7 to 41 fermions held together by a power-law potential

N identical fermions move in the three-dimensional continuum at zero total momentum, with H = Σpᵢ²/2m + Σv(rᵢⱼ) over all pairs and v(r) = √r. Units are ħ = m = 1. They have three spin states. Bound the bottom E of the spectrum when these hold 3 + 2 + 2, 4 + 2 + 1, 6 + 4 + 3 or 20 + 11 + 10 particles.

Bounds are rounded outwards (lower ones down, upper ones up), with each boson energy in the summary rounded up. Gaps come from the printed numbers.

Pairs. At zero total momentum H is the sum over pairs of ap² + v with a = 2/N (Hall–Post), so an even pair is above that operator's lowest even level, and an odd pair above its lowest odd one. Even pairs outnumber odd ones by at most Σ(column − row) over the Young diagram whose columns are the spin populations.
Stars. H is also half the sum, over each choice of a central particle, of the others moving independently around it in ap² + v with a = 1/(N − 1) (Lévy-Leblond). They must fill its levels by Pauli's rule. Let Fₙ be the sum of the lowest n states; labels such as 1p count the levels within a partial wave. A spin state with n particles then contributes [(N − n)Fₙ + nFₙ₋₁]/2.
Upper bounds come from determinants of oscillator orbitals, the lowest being exp(−r²/2s), filled in the order x, y, z, xx, xy, xz, yy, …. With Q quanta, their internal kinetic energy is (Q + (3/2)(N − 1))/2s, and their potential energy is a sum of Talmi integrals Iₖ, the means of v in the densities r²ᵏ exp(−r²/2s). As v is concave in r², any tangent α + λr² lies above it, and that solvable problem bounds E from the same side (envelope theory).

N = 3 + 2 + 2. At a = 2/7 the even and odd levels are at least 1.427 and 1.790. The diagram gives 1, so at least 10 of the 21 pairs are odd, and E ≥ 11 × 1.427 + 10 × 1.790 ≥ 33.59. At a = 1/6 the lowest states are at or above 1.281 (1s) and 1.607 (1p ×3), so E ≥ 2 F₃ + 6.5 F₂ + 2 F₁ = 2 × 4.495 + 6.5 × 2.888 + 2 × 1.281 ≥ 30.32. The determinant has Q = 4 and ⟨H⟩ = 6.5/s + (39/4)I₀ + (17/2)I₁ + (11/4)I₂. At s = 0.926, I₀, I₁, … ≈ 1.210, 1.411, 1.553, so ⟨H⟩ ≈ 7.019 + 28.062 and E ≤ 35.09. The tangent at r = 1.96 has α ≈ 1.050 and λ ≈ 0.09111, so E ≤ 21α + 13√(14λ) ≤ 36.74.

N = 4 + 2 + 1. At a = 2/7 the even and odd levels are at least 1.427 and 1.790. The diagram gives −3, so at least 12 of the 21 pairs are odd, and E ≥ 9 × 1.427 + 12 × 1.790 ≥ 34.32. At a = 1/6 the lowest states are at or above 1.281 (1s) and 1.607 (1p ×3), so E ≥ 1.5 F₄ + 2 F₃ + 2.5 F₂ + 4 F₁ = 1.5 × 6.102 + 2 × 4.495 + 2.5 × 2.888 + 4 × 1.281 ≥ 30.48. The determinant has Q = 4 and ⟨H⟩ = 6.5/s + (33/4)I₀ + (23/2)I₁ + (5/4)I₂. At s = 0.924, I₀, I₁, … ≈ 1.2091, 1.4107, 1.5517, so ⟨H⟩ ≈ 7.035 + 28.138 and E ≤ 35.18. The tangent at r = 1.96 has α ≈ 1.050 and λ ≈ 0.09111, so E ≤ 21α + 13√(14λ) ≤ 36.74.

N = 6 + 4 + 3. At a = 2/13 the even and odd levels are at least 1.260 and 1.582. The diagram gives −14, so at least 46 of the 78 pairs are odd, and E ≥ 32 × 1.260 + 46 × 1.582 ≥ 113.0. At a = 1/12 the lowest states are at or above 1.115 (1s), 1.399 (1p ×3), 1.551 (2s) and 1.616 (1d ×5), so E ≥ 3.5 F₆ + 3 F₅ + 4.5 F₄ + 7 F₃ + 1.5 F₂ = 3.5 × 8.479 + 3 × 6.863 + 4.5 × 5.312 + 7 × 3.913 + 1.5 × 2.514 ≥ 105.3. The determinant has Q = 12 and ⟨H⟩ = 15/s + (385/16)I₀ + (631/16)I₁ + (79/16)I₂ + (153/16)I₃. At s = 0.614, I₀, I₁, … ≈ 1.092, 1.274, 1.401, 1.501, so ⟨H⟩ ≈ 24.4 + 97.8 and E ≤ 122.2. The tangent at r = 1.72 has α ≈ 0.9836 and λ ≈ 0.1108, so E ≤ 78α + 30√(26λ) ≤ 127.7.

N = 20 + 11 + 10. At a = 2/41 the even and odd levels are at least 1.002 and 1.257. The diagram gives −259, so on average at least 539.5 of the 820 pairs are odd, and E ≥ 280.5 × 1.002 + 539.5 × 1.257 ≥ 959. At a = 1/40 the lowest states are at or above 0.876 (1s), 1.100 (1p ×3), 1.219 (2s), 1.270 (1d ×5), 1.364 (2p ×3) and 1.412 (1f ×7), so E ≥ 10.5 F₂₀ + 10 F₁₉ + 15 F₁₁ + 21 F₁₀ + 5 F₉ = 10.5 × 25.721 + 10 × 24.309 + 15 × 13.109 + 21 × 11.745 + 5 × 10.475 ≥ 1008. The determinant has Q = 78 and ⟨H⟩ ≈ 69/s + 1259.14 s^(1/4). At s = 0.297, ⟨H⟩ ≈ 232 + 930 and E ≤ 1162. The tangent at r = 1.4 has α ≈ 0.8874 and λ ≈ 0.1509, so E ≤ 820α + 138√(82λ) ≤ 1214.

Summary. The first bound puts every pair in the even level. The gap is between the best lower bound and the upper one, relative to the trial state's kinetic energy.
N | no Pauli rule | parity | stars | upper bound | gap
3 + 2 + 2 | 29.96 | 33.59 | 30.32 | 35.09 | 21% (parity)
4 + 2 + 1 | 29.96 | 34.32 | 30.48 | 35.18 | 12% (parity)
6 + 4 + 3 | 98.2 | 113.0 | 105.3 | 122.2 | 38% (parity)
20 + 11 + 10 | 821 | 959 | 1008 | 1162 | 66% (stars)
Subtracting the energy of a Gaussian state of as many bosons proves that antisymmetry costs at least 33.59 − 30.11 = 3.48 for N = 3 + 2 + 2, 34.32 − 30.11 = 4.21 for N = 4 + 2 + 1, 113.0 − 98.8 = 14.2 for N = 13 and 1008 − 826 = 182 for N = 41.